The spin of five strongly repelling electrons on a seven-dot piece of the triangular lattice

The dots, with one orbital each, lie on a triangular grid:

 1   2   3
       4   5   6
             7

The nine nearest-neighbour bonds are 1–2–…–7, 2–4, 3–5 and 5–7. The Hamiltonian is H = −t Σ hᵢⱼ + U Σ nᵢ↑nᵢ↓, where hᵢⱼ = Σσ (c†ᵢσ cⱼσ + h.c.) hops along a bond. Here t = 1, so energies are in units of t.

This finite Hubbard model holds five electrons, and E(S) is its lowest energy with total spin S. Which spin does the ground state have at large U, and from which U on can that be proved?

Each U that suffices for the proof is rounded up, as are bounds marked ≤. Ratios come from the printed numbers.

The one-electron levels are −2.88474, −1.63487, −0.43412, 1 (three times) and 1.95372. The fully polarized state fills the lowest five, for an energy of −2.9537 at any U. Let T be the hopping, P project on states with no doubly occupied dot, and Q = 1 − P. At U = ∞ only PTP is left.

S | multiplets in P | in Q | lowest of T | lowest of PTP
1/2 | 105 | 385 | −9.4733 | −4.5854
3/2 | 84 | 140 | −6.8385 | −4.0642
5/2 | 21 | 0 | −2.9537 | −2.9537

The doublet wins at U = ∞, and since that state feels no repulsion, its energy E* ≈ −4.5854 is an upper bound at every U. For another spin, let γ be the height of PTP above E*, and κ the depth of T below E*, so that Q(H − E*)Q ≥ U − κ. With B = QTP, the Schur complement shows that this spin lies above E* once U > κ + ‖B(PTP − E*)⁻¹B†‖, and more crudely once U > κ + ‖B‖²/γ. For S = 3/2 the crude value is about 2.2531 + 12.98/0.5212. Keeping all of QHQ gives the exact U at which the spin passes E*. Each value is rounded up and verified (0.03 s in all), and covers every larger U. S = 5/2 has no states in Q, and stays above E*.

S | κ | γ | ‖B‖² | U that suffices: crude | with the resolvent | with all of QHQ
3/2 | 2.2531 | 0.5212 | 12.98 | 27.2 | 24 | 19

So the ground state is a doublet for every U ≥ 19. The crude test asks for 1.43 times that, and the resolvent for 1.26 times. The doublet's own energy is lower at finite U, and an upper bound found at one U holds for all smaller U. Using it in place of E* extends the proof a step at a time.

from U | E(1/2) ≤ | first other spin to reach it | proved down to U
19 | −5.4636 | 3/2 | 4.92
4.92 | −7.0164 | none | 0

Together these prove S = 1/2 for all U ≥ 0. Uncertified values of E(S) − E*, for the spins that depend on U, are:

U | S = 1/2 | S = 3/2
0.5 | −4.502 | −2.033
1 | −4.155 | −1.837
2 | −3.565 | −1.508
5 | −2.409 | −0.865
10 | −1.504 | −0.358
20 | −0.839 | 0.024
50 | −0.356 | 0.308

Other electron numbers N < 7 go the same way. Near ties at U = ∞ are left undecided.

N | E* | other S | κ | γ | ‖B‖² | U with the resolvent | with all of QHQ
2 | −4.7102 (S = 0) | 1 | −0.1906 | 0.1906 | 0.00 | 0 | 0
3 | −5.3950 (S = 1/2) | 3/2 | −0.4413 | 0.4413 | 0.00 | 0 | 0
4 | −5.2925 (S = 0) | 1 | 2.5460 | 0.0818 | 13.29 | 147 | 142
4 | the same | 2 | −1.3388 | 1.3388 | 0.00 | 0 | 0
6 | −2.686 (S = 0 or 1, within 0.01) | – | – | – | – | – | –